Bounds from closed walks for the Hubbard model on the square lattice with flux π at n = 1

Spin-½ electrons move on an infinite two-dimensional lattice with sites A and B in each cell. Each cell's bonds, with the far end's cell offset in brackets, are of two types:
  α: A–B, B–A(1,0), with t = 1
  β: A–A(0,1), with t = 1; B–B(0,1), with t = −1
Each site has four bonds.

  H = −Σ_bonds t T_ij + Σ_sites U d_i,

with T_ij = Σ_σ (c†_iσ c_jσ + h.c.), n_i = n_i↑ + n_i↓ and d_i = n_i↑ n_i↓. Here U = 8. There is n = 1 electron per site, and e is the ground-state energy per site. What do closed walks prove about e and ⟨d⟩?

Bounds are rounded outwards (lower ones down, upper ones up). Gaps come from the printed bounds, as does the percentage after “at least”, which is rounded down.

The Langer–Mattis bound. The lattice is bipartite, so averaging over particle–hole conjugation makes every ⟨n_iσ⟩ = ½. Then b_iσ = (2n_i,−σ − 1)c_iσ has {b, b†} = 1 and ⟨{c, b†}⟩ = 0, so c and b obey Pauli's principle as two orbitals would. Since d = (c†b + b†c)/4 + n_σ/2, H is quadratic in them apart from U/4 per site, and a level ε of the hopping matrix gives the block [[ε, 1], [1, 0]] for each spin. Filling the negative levels gives
  e ≥ 2 − avg √(ε² + 4),
where avg is the mean over that matrix's spectrum. The Fermi sea in a staggered magnetic field ±Δ has ⟨d_i⟩ = ¼ − m_i², m_i being its staggered shift of ⟨n_i↑⟩. With |U|m² ≥ 2Δm − Δ²/|U|,
  e ≤ 2 + Δ²/8 − avg √(ε² + Δ²).

At wave vector k the levels solve ε² − 4 − 2 cos k₁ − 2 cos 2k₂ = 0. Let w count the walks of j steps to each site, weighted by the product of their t. Then Σw², averaged over the start, is M_2j = avg ε^2j.
  From A (and likewise B), by j:
    1: 1 on B(−1,0), A(0,−1), B, A(0,1). Σw² = 4.
    2: 4 on A; 1 on A(−1,0), A(0,−2), A(0,2), A(1,0). Σw² = 20.
    3: 5 on B(−1,0), A(0,−1), B, A(0,1); 1 on B(−2,0), B(−1,−2), A(−1,−1), A(−1,1), B(−1,2), A(0,−3), B(0,−2), B(0,2), A(0,3), A(1,−1), B(1,0), A(1,1). Σw² = 112.
    4: 20 on A; 8 on A(−1,0), A(0,−2), A(0,2), A(1,0); 2 on A(−1,−2), A(−1,2), A(1,−2), A(1,2); 1 on A(−2,0), A(0,−4), A(0,4), A(2,0). Σw² = 676.
    5: 28 on 4 sites; 10 on 8 sites; 9 on 4 sites; 2 on 8 sites; 1 on 12 sites. Σw² = 4304.
    6: 112 on A; 57 on 4 sites; 24 on 4 sites; 12 on 4 sites; 3 on 8 sites; 1 on 4 sites. Σw² = 28496.
So M_2 = 4, M_4 = 20, M_6 = 112, M_8 = 676, M_10 = 4304 and M_12 = 28496.

In x = ε², the square root has negative even derivatives and positive odd ones. So Gauss's quadrature overestimates its mean, and Radau's, with an extra node at x = 0, underestimates it.
  One Gauss node, at M_2: e ≥ 2 − √(4 + 4) ≥ −0.8285.
  One Radau node, at M_4/M_2 = 5 with weight M_2²/M_4 = 0.8, and Δ = 3.5: 2 + 1.53125 − (0.2) × 3.5 − (0.8)√(5 + 12.25) gives e ≤ −0.4913.
More nodes are zeros of the orthogonal polynomials P_(j+1) = εP_j − a_j P_(j−1), with a_j = 4, 1, 3, 5/3, 7/3, 57/35. Each sum is of weight × square root, and its bound is certified from unrounded values.
  Gauss, to M_6: x² − 8x + 12 = 0 at 2.00000 and 6.00000; 0.50000 × 2.44949 + 0.50000 × 3.16228 ≈ 2.80589, so e ≥ −0.8059.
  Radau, to M_8, Δ = 3.5: 3x² − 29x + 61 = 0 at 3.09328 and 6.57338; 0.08197 × 3.50000 + 0.58463 × 3.91705 + 0.33340 × 4.33859 ≈ 4.02341, so e ≤ −0.4921.
  Gauss, to M_10: x³ − 12x² + 39x − 28 = 0 at 1.00000, 4.00000 and 7.00000; 0.22222 × 2.23607 + 0.55556 × 2.82843 + 0.22222 × 3.31662 ≈ 2.80528, so e ≥ −0.8053.
  Radau, to M_12, Δ = 3.5: 35x³ − 477x² + 1916x − 2139 = 0 at 1.86049, 4.55231 and 7.21576; 0.04441 × 3.50000 + 0.29949 × 3.75639 + 0.48488 × 4.09906 + 0.17122 × 4.41200 ≈ 4.02341, so e ≤ −0.4921.
Walks of 16, 24 or 32 steps give −0.8053 ≤ e ≤ −0.4921, in <0.1 s. By Radau's rule the lower formula is at most −0.8052.

Anderson's bound instead spreads one cell of H − μN over equivalent terms of an operator h on the sites A00 B00 A01 B01 B02 A11, numbered from 1, and takes its lowest level over all particle numbers. Symmetries may change signs of c, so within a type a hopping on a bond of opposite t counts with a minus sign. Sites are named by position, so B10 is site B of cell (1,0). The best weights, at μ = 4, round to
  h = −0.07 T_12 − 1.04 T_34 − 0.89 T_46 − 0.07 T_13 + 1.04 T_24 + 0.89 T_45 − 0.07 d_1 + 1.28 d_2 + 1.27 d_3 + 13.36 d_4 + 0.08 d_5 + 0.08 d_6 + 0.04 n_1 − 0.64 n_2 − 0.64 n_3 − 6.68 n_4 − 0.04 n_5 − 0.04 n_6.
With 0, 1, 2, … electrons the lowest levels are about 0.00, −7.23, −8.88, −9.40, −9.574, −9.606, −9.607, −9.597, −9.565, −9.39, −8.88, −7.23, 0.00. The proved minimum gives e ≥ [−9.6072 + 4 × 2]/2 = −0.8036. A separate certificate, not shown, has less rounded coefficients, and its own minimum over all particle numbers gives −0.8034.
Below, U varies, and the best bounds' gap is relative to |upper bound|.
U | Langer–Mattis | cluster | upper bound | gap
2 | −1.4899 | −1.5616 | −1.4152 | 5.3%
4 | −1.1846 | −1.2361 | −0.9352 | 27%
8 | −0.8053 | −0.8034 | −0.4921 | 63%
16 | −0.4666 | −0.4011 | −0.2488 | 61%
32 | −0.2454 | −0.1819 | −0.1248 | 46%
The cluster is better at U = 8, 16 and 32. At large U the two formulas tend to −8/|U| and −4/|U|.

At U = 8, a matrix-product state of bond dimension 120 on independent strips improves the upper bound to −0.5237, so at least 10% of the gap between the two 32-step bounds lies on the upper side. Thus −0.8034 ≤ e ≤ −0.5237. The lower bound comes from the separate certificate for the cluster. Since e is concave in U with slope ⟨d⟩, the chord to U = 16 gives ⟨d⟩ ≥ (−0.4011 + 0.5237)/8 ≥ 0.015, and that to U = 2 gives ⟨d⟩ ≤ (−0.5237 + 1.4899)/6 ≤ 0.162. Uncertified, the lower formula's slope is 0.069, and the best trial state has 0.064.